Bazley's projection for a perturbed oscillator in three dimensions

(a) A particle in three dimensions has H = −∇² + V with V = V₀ + P, V₀ = r² and P = 6/(r² + 2)² (ħ²/2m = 1). E₀ is its lowest energy with angular momentum ℓ = 1. Bound E₀ from below using only matrix elements of 1/P.
(b) As in (a), with P = 12/(r² + 2)².

Bounds are rounded outwards (lower ones down, upper ones up). Gaps and percentages come from the rounded numbers as printed.

(a) Writing ψ = rYf(r), with Y a spherical harmonic, makes f a radial function in 5 dimensions, with ∇²f = f″ + 4f′/r and weight r⁴.

With V₀ alone the levels are eₙ = 4n + 5, so E₀ ≥ 5. As P > 0, Cauchy–Schwarz gives P ≥ Σ|φᵢ⟩(M⁻¹)ᵢⱼ⟨φⱼ| over the first few eigenfunctions, with Mᵢⱼ = (φᵢ, φⱼ/P). This leaves all other levels unmoved. Here 1/P = r⁴/6 + 2r²/3 + 2/3. In units of ‖φ₀‖², integrals are averages over e^(−r²), with ⟨rⁿ⁺²⟩/⟨rⁿ⟩ = (n + 5)/2.

Start with φ₀ = e^(−r²/2):
  M₀₀ = ⟨2/3 + 2r²/3 + r⁴/6⟩ = 2/3 + 5/3 + 35/24 = 91/24
The lowest level moves to 5 + 24/91 = 479/91, which is under e₁ = 9 and so bounds E₀.

Add φ₁ = (1 − 2r²/5)e^(−r²/2), of energy 9 and squared norm 2/5:
  M₀₁ = ⟨2/3 + 2r²/5 − r⁴/10 − r⁶/15⟩ = 2/3 + 1 − 7/8 − 21/8 = −11/6
  M₁₁ = ⟨2/3 + 2r²/15 − 13r⁴/50 − 2r⁶/75 + 2r⁸/75⟩ = 2/3 + 1/3 − 91/40 − 21/20 + 231/40 = 69/20
On this span the operator is diag(e) + M⁻¹diag(‖φ‖²) = [[74953/13997, 1056/13997], [2640/13997, 128157/13997]]. Its characteristic equation 13997E² − 203110E + 686073 = 0 has no root below 5.351, which is under e₂ = 13 and so bounds E₀.

Upper bound. Take f = (2 + r²)φ with φ = e^(−2r²/3), where the prefactor cancels the denominator of P. Averaging over the normalized φ², ⟨rⁿ⁺²⟩/⟨rⁿ⟩ = 3(n + 5)/8, so ⟨r²⟩ = 15/8, ⟨r⁴⟩ = 315/64 and ⟨r⁶⟩ = 8505/512. Then
  norm = ⟨r⁴ + 4r² + 4⟩ = 315/64 + 15/2 + 4 = 1051/64
  kinetic = ⟨16r⁶/9 + 16r⁴/9 + 4r²/9⟩ = 945/32 + 35/4 + 5/6 = 3755/96
  potential = ⟨r⁶ + 4r⁴ + 4r² + 6⟩ = 8505/512 + 315/16 + 15/2 + 6 = 25497/512
and E₀ ≤ (3755/96 + 25497/512)/(1051/64) < 5.415.

So 5.351 ≤ E₀ ≤ 5.415, a gap of 16% of the shift that P causes (0.391). Numerically (uncertified) E₀ ≈ 5.3906. On the same scale the lower bounds 5.000, 5.263 and 5.351 miss it by 100%, 33% and 10%, and the upper by 6.2%.

(b) With V₀ alone the levels are eₙ = 4n + 5, so E₀ ≥ 5. Here 1/P = r⁴/12 + r²/3 + 1/3.

Start with φ₀ = e^(−r²/2):
  M₀₀ = ⟨1/3 + r²/3 + r⁴/12⟩ = 1/3 + 5/6 + 35/48 = 91/48
The lowest level moves to 5 + 48/91 = 503/91, which is under e₁ = 9 and so bounds E₀.

Add φ₁ = (1 − 2r²/5)e^(−r²/2), of energy 9 and squared norm 2/5:
  M₀₁ = ⟨1/3 + r²/5 − r⁴/20 − r⁶/30⟩ = 1/3 + 1/2 − 7/16 − 21/16 = −11/12
  M₁₁ = ⟨1/3 + r²/15 − 13r⁴/100 − r⁶/75 + r⁸/75⟩ = 1/3 + 1/6 − 91/80 − 21/40 + 231/80 = 69/40
On this span the operator is diag(e) + M⁻¹diag(‖φ‖²) = [[79921/13997, 2112/13997], [5280/13997, 130341/13997]]. Its characteristic equation 13997E² − 210262E + 743433 = 0 has no root below 5.694, which is under e₂ = 13 and so bounds E₀.

Upper bound. Take f = (2 + r²)φ with φ = e^(−5r²/8), where the prefactor cancels the denominator of P. Averaging over the normalized φ², ⟨rⁿ⁺²⟩/⟨rⁿ⟩ = 2(n + 5)/5, so ⟨r²⟩ = 2, ⟨r⁴⟩ = 28/5 and ⟨r⁶⟩ = 504/25. Then
  norm = ⟨r⁴ + 4r² + 4⟩ = 28/5 + 8 + 4 = 88/5
  kinetic = ⟨25r⁶/16 + 5r⁴/4 + r²/4⟩ = 63/2 + 7 + 1/2 = 39
  potential = ⟨r⁶ + 4r⁴ + 4r² + 12⟩ = 504/25 + 112/5 + 8 + 12 = 1564/25
and E₀ ≤ (39 + 1564/25)/(88/5) = 2539/440 < 5.771.

So 5.694 ≤ E₀ ≤ 5.771, a gap of 10% of the shift that P causes (0.757). Numerically (uncertified) E₀ ≈ 5.7567. On the same scale the lower bounds 5.000, 5.527 and 5.694 miss it by 100%, 30% and 8.3%, and the upper by 1.9%.